A one-dimensional cluster A₄B with contact forces

The real line holds four bosons A of mass 4 and one particle B of mass 1. H = Σpᵢ²/2mᵢ + Σgᵢⱼδ(xᵢ − xⱼ) over ten pairs (ħ = 1), where g(AA) = −1 and g(AB) = −1. Is A₄B stable, and where is the bottom E of its spectrum?

Decimal bounds, including those on the margin of stability, are rounded outwards (lower ones down, upper ones up). Percentages come from the printed bounds.

A pair of reduced mass μ has the cusp exp(−κ|x|), with κ = −μg: κ(AA) = 1 × 2 = 2 and κ(AB) = 1 × 4/5 = 4/5. So A₂ is bound at −½ × 2 × 1 = −1 and AB is bound at −½ × 4/5 × 1 = −2/5.

Hall–Post: the internal kinetic energy is the sum of the pairs' relative ones with weights (mᵢ + mⱼ)/17, and each weight divides that pair's energy. That gives E ≥ −6 × 1/(8/17) − 4 × (2/5)/(5/17) = −1819/100 = −18.1900.

Barta: E is at least the least Hψ/ψ of any positive ψ. The product ψ of the ten cusps cancels every δ, and decays in each gap at the rate a = Σκ of the pairs spanning it. With vᵢ = −∂ᵢ ln ψ/mᵢ, the three orderings up to reflection have
ordering | a | v | Hψ/ψ = −Σ½mv² | probability
AAAAB | 34/5, 48/5, 42/5, 16/5 | −17/10, −7/10, 3/10, 13/10, 16/5 | −289/50 − 49/50 − 9/50 − 169/50 − 128/25 = −386/25 | 34/57
AAABA | 34/5, 48/5, 42/5, 34/5 | −17/10, −7/10, 3/10, 8/5, 17/10 | −289/50 − 49/50 − 9/50 − 32/25 − 289/50 = −14 | 16/57
AABAA | 34/5, 48/5, 48/5, 34/5 | −17/10, −7/10, 0, 7/10, 17/10 | −289/50 − 49/50 − 49/50 − 289/50 = −338/25 | 7/57
The least value, in AAAAB, proves E ≥ −386/25 = −15.4400. The probabilities go as 1/Πa, halved for AABAA with no separate mirror image, and averaging gives E ≤ −74/5 = −14.8000.

The v need not be a gradient. Squaring ∂ᵢ + mᵢvᵢ proves E ≥ −max Σ½mv² whenever the separation speeds of two neighbours, before and after their exchange, add up to at least −2g: 2 for AA and 2 for AB. The optimum rounds to this, with v reversed and negated in mirror images.
ordering | v | Σ½mv²
AAAAB | −1.69, −0.69, 0.31, 1.31, 3.01 | 14.81885
AAABA | −1.73, −0.73, 0.27, 1.5, 1.8 | 14.8024
AABAA | −1.77, −0.77, 0, 0.77, 1.77 | 14.9032
In AAAAB, for instance, AA has 2 × 1 = 2 and AB has 1.7 + 0.3 = 2 with AAABA. Hence E ≥ −14.9032.

For an upper bound, let the rate in a gap depend freely on the two groups that it separates: a = 6.9 for A–A₃B, 3 for B–A₄, 9.7 for A₂–A₂B and 8.4 for AB–A₃.
ordering | probability | v | Σ½mv² | contacts Σga
AAAAB | 0.6161 | −1.725, −0.7, 0.325, 1.35, 3 | 15.29 | −6.9 − 9.7 − 8.4 − 3 = −28
AAABA | 0.2679 | −1.725, −0.7, 0.325, 1.5, 1.725 | 14.22 | −6.9 − 9.7 − 8.4 − 6.9 = −31.9
AABAA | 0.1160 | −1.725, −0.7, 0, 0.7, 1.725 | 13.86 | −6.9 − 9.7 − 9.7 − 6.9 = −33.2
The unrounded entries give E ≤ −14.8119, and sums of 3, 8 and 24 such functions, with identical particles told apart and then symmetrized, give −14.8144, −14.8154 and −14.8157 (6.0 s).

Against E ≤ −14.8157, relative gaps are 23% for Hall–Post, 4.2% for Barta and 0.056% for the unrounded v, whose bound is −14.8240 (10 ms). Uncertified, the optimum's multipliers (and the trial state) give probability 0.626 (0.616) to AAAAB, 0.261 (0.268) to AAABA and 0.113 (0.116) to AABAA, while ⟨δ⟩ is 3.55 (3.56) for AA and 2.08 (2.07) for AB.

The same bound on the fragments gives thresholds of −10 for B + A₄, at least −6.8133 for A + A₃B, −22/5 for AB + A₃ and at least −3.3385 for A₂ + A₂B. So A₄B is stable, by at least 4.8157 and at most 4.8240, against B + A₄.